Bounds on the spin states of two spin-1/2 ions joined by two ligands at 80°

The cluster has six orbitals and 10 electrons, with model parameters in eV:
- ions A and B: orbital d₁ at ε = 0; U = 4
- ligands L and M: orbitals x and y at ε = −8; U = 4, J = 0.8
Each atom has Σ εᵢnᵢ + U Σ nᵢ↑nᵢ↓, plus Kanamori's (U − 5J/2)nᵢnⱼ − 2J Sᵢ·Sⱼ + J(c†ᵢ↑c†ᵢ↓cⱼ↓cⱼ↑ + h.c.) for each pair of its orbitals. The hopping −t Σσ (c†ᵢσ cⱼσ + h.c.) has t = 0.39 for A(d₁)–L(x) and A(d₁)–M(x); t = −0.39 for B(d₁)–L(x) and B(d₁)–M(x); t = 0.46 for A(d₁)–L(y), B(d₁)–L(y), A(d₁)–M(y) and B(d₁)–M(y); t = −0.1 for A(d₁)–B(d₁).

E(S) is this finite model's lowest energy with total spin S, measured from −32 eV, the rounded minimum without hopping. Which spin is lowest, and how much of the Hilbert space does a proof need?

Bounds are rounded outwards (lower ones down, upper ones up, after a tiny safety margin that can shift even round values). Differences and percentages come from the printed numbers.

Write n(s) for an atom with n electrons and spin s. The atomic multiplets used below are
- A and B: 0(0) at 0; 1(1/2) at 0; 2(0) at 4
- L and M: 2(1) at −14.4; 2(0) at −12.8 and −11.2; 3(1/2) at −16; 4(0) at −16

Sort the states of spin S into classes by the multiplet on each atom, merging classes that differ by a symmetry of the bond pattern. If a state's parts have lengths xₖ, then ⟨H⟩ ≥ Σ fₖxₖ² − 2Σ τₖₗxₖxₗ, where fₖ is class k's atomic energy and τₖₗ, for l < k, is the norm of the hopping between two classes. So this comparison matrix's lowest eigenvalue bounds E(S) from below. The matrix has six classes for S = 0 and four classes for S = 1. Hopping within a class lowers f by the amount shown.

class | A L M B | f | τ to earlier rows, S = 0 | τ to earlier rows, S = 1 | x² at the bound, S = 0 | true weight
1 | 1(1/2) 4(0) 4(0) 1(1/2) | 0 | – | – | 0.884 | 0.916
2 | 2(0) 4(0) 3(1/2) 1(1/2) | 4 | 1.21 to 1, 0.100 within | 1.21 to 1, 0.100 within | 0.098 | 0.079
3 | 2(0) 4(0) 4(0) 0(0) | 4 | 0.200 to 1, 1.21 to 2 | no such state | 0.016 | 0.004
4 | 2(0) 3(1/2) 3(1/2) 2(0) | 8 | 0.920 to 2 | 0.920 to 2 | 0.001 | 0.0009
5 | 2(0) 4(0) 2(1) 2(0) | 9.6 | no such state | 0.853 to 2 | – | –
6 | 2(0) 4(0) 2(0) 2(0) | 11.2 | 0.853 to 2 | no such state | 0.0005 | 0.0004
7 | 2(0) 4(0) 2(0) 2(0) | 12.8 | 0.853 to 2 | no such state | 0.0004 | 0.00002

With their entries unrounded, the matrices' lowest eigenvalues are at least −0.430 and −0.357. Next, keep all states below a cut in f. Alone they give an upper bound. Keeping their coupling to the rest, whose own block is replaced by floors from its comparison matrix, gives a lower bound. For S = 0 the cuts keep 1, 11 and 15 of 21 states. The last row is a verified diagonalization, and the others took 0.06 s in all.

method | E(0) | E(1)
classes by charge alone | ≥ −0.425 | ≥ −0.357
classes by multiplet | ≥ −0.430 | ≥ −0.357
cut at 1 eV | [−0.430, 0.001] | [−0.357, 0.001]
cut at 6 eV | [−0.365, −0.352] | [−0.347, −0.334]
cut at 10 eV | [−0.365, −0.359] | [−0.347, −0.346]
all states | [−0.3648, −0.3647] | [−0.3462, −0.3461]

For S = 0 the multiplet bound misses the last row's upper end by 0.0653 eV, or 18% of |E(0)|, which measures the gain from hopping. Making the true state's couplings between classes all negative changes nothing, so the slack comes from its parts not attaining the norms and floors. Finer classes needn't help: for S = 0, splitting the charge classes by multiplet lowers the bound. The ground state is a singlet, and the triplet is 18.5 to 18.7 meV higher. Given its upper bound, the rows down to classes by charge alone already exclude the other spin shown.

With every hopping scaled, the bound by multiplet and a numerical eigenvector give these brackets.

factor | E(0) | E(1) | width/|E(0)|
0.25 | [−0.02415, −0.02340] | [−0.02281, −0.02263] | 3.2%
0.5 | [−0.1002, −0.0932] | [−0.0911, −0.0896] | 7.5%
1.5 | [−1.003, −0.790] | [−0.771, −0.740] | 27%
2 | [−1.779, −1.339] | [−1.302, −1.240] | 33%